Rabi model with a Kerr term: bounds on ⟨σz⟩

A doublet (σz = ±1, σ₊ = σ₋† = |↑⟩⟨↓|) couples to an untruncated oscillator a. In units of a's quantum,
H = a†a + 1.5σz + 0.2a†²a² + 0.2(a + a†)(σ₊ + σ₋).
Enclose ⟨σz⟩ in the lowest of the states that H connects to |0,↓⟩ (no quanta).

Bounds are rounded outwards (lower ones down, upper ones up), and pivots are rounded down. Widths come from the printed numbers.

aσ₊ annihilates |0,↓⟩, and a†σ₊ and a†σ₋ alternately generate |0,↓⟩, |1,↑⟩, |2,↓⟩, |3,↑⟩, |4,↓⟩, …. In this chain d(n) = ⟨n|H|n⟩ and β(n) = ⟨n−1|H|n⟩², counting sites from 0.
|2j,↓⟩: d(2j) = 2j − 1.5 + 0.2(2j)(2j−1) = 0.8j² + 1.6j − 1.5, β(2j) = 0.04(2j).
|2j+1,↑⟩: d(2j+1) = (2j+1) + 1.5 + 0.2(2j+1)(2j) = 0.8j² + 2.4j + 2.5, β(2j+1) = 0.04(2j+1).
Thus d = −1.5, 2.5, 0.9, 5.7, 4.9, 10.5, 10.5, 16.9, … and β = 0, 0.04, 0.08, 0.12, 0.16, 0.2, 0.24, 0.28, ….

The lowest state is a trial state for H + εσz, whose lowest level therefore obeys E(ε) ≤ E(0) + ε⟨σz⟩. So E(0) is needed from above, and E(±ε) from below. The state ψ = (20, −1) has Σψ² = 401 and Σdψ² = −600 + 2.5 = −597.5, and the links subtract 2(20√0.04) ≥ 8, so ⟨H⟩ ≤ (−597.5 − 8)/401 ≤ −1.5099. Its own value of σz, (−400 + 1)/401 ≈ −0.995, is no bound.

For ε = 0.05, d(2j) = 0.8j² + 1.6j − 1.55 and d(2j+1) = 0.8j² + 2.4j + 2.55. For any weight q > 0, a link can lower the energy by at most qψ(n)² + (β/q)ψ(n−1)², by a completed square. So H ≥ diag R, with R(n) = d(n) − q(n) − β(n+1)/q(n+1) and q(0) = 0. The weights q(2j) = 2j and q(2j+1) = 2(2j+1) give
R(2j) = 0.8j² + 1.6j − 1.55 − 2j − 0.02 = 0.8j² − 0.4j − 1.57,
R(2j+1) = 0.8j² + 2.4j + 2.55 − 2(2j+1) − 0.04 = 0.8j² − 1.6j + 0.51.
Beyond site 3, R(n) ≥ R(5) = 0.51 ≥ x = −1.56, so there the pivots of H − x, eliminated inwards by p(n) = d(n) − x − β(n+1)/p(n+1), are at least q(n). From q(4) = 4, rounding down:
p(3): 7.31 − 0.16/4 → 7.27
p(2): 2.41 − 0.12/7.27 → 2.3934
p(1): 4.11 − 0.08/2.3934 → 4.0765
p(0): 0.01 − 0.04/4.0765 → 0.0001
All are positive, so E(0.05) ≥ −1.56.

For ε = −0.05, d(2j) = 0.8j² + 1.6j − 1.45 and d(2j+1) = 0.8j² + 2.4j + 2.45. The same q gives R(2j) = 0.8j² − 0.4j − 1.47 and R(2j+1) = 0.8j² − 1.6j + 0.41. Beyond site 3, R(n) ≥ R(5) = 0.41 ≥ x = −1.4605, and from q(4) = 4:
p(3): 7.1105 − 0.16/4 → 7.0705
p(2): 2.4105 − 0.12/7.0705 → 2.3935
p(1): 3.9105 − 0.08/2.3935 → 3.877
p(0): 0.0105 − 0.04/3.877 → 0.0001
So E(−0.05) ≥ −1.4605.

Hence ⟨σz⟩ ≥ (−1.56 + 1.5099)/0.05 = −1.002 (which is trivial) and ⟨σz⟩ ≤ (−1.5099 + 1.4605)/0.05 = −0.988. With more digits in the energies:
last site kept | ε | lower | upper | width/range of σz
1 | ±0.1 | −0.9962 | −0.9936 | 0.0013
1 | ±0.01 | −1.005 | −0.984 | 0.011
1 | ±0.001 | −1.10 | −0.89 | 0.11
3 | ±0.1 | −0.99520 | −0.99468 | 2.6e-4
3 | ±0.01 | −0.994980 | −0.994928 | 2.6e-5
3 | ±0.001 | −0.994960 | −0.994948 | 6.0e-6
5 | ±0.1 | −0.99520 | −0.99468 | 2.6e-4
5 | ±0.01 | −0.994979 | −0.994928 | 2.6e-5
5 | ±0.001 | −0.9949565 | −0.9949512 | 2.7e-6

The curvature −E″(0) ≈ 0.0051 adds about 0.0051|ε| to the width at small ε, while errors in the energies are divided by |ε|. From the row with last site 5 and ε = ±0.001, −0.9949565 ≤ ⟨σz⟩ ≤ −0.9949512.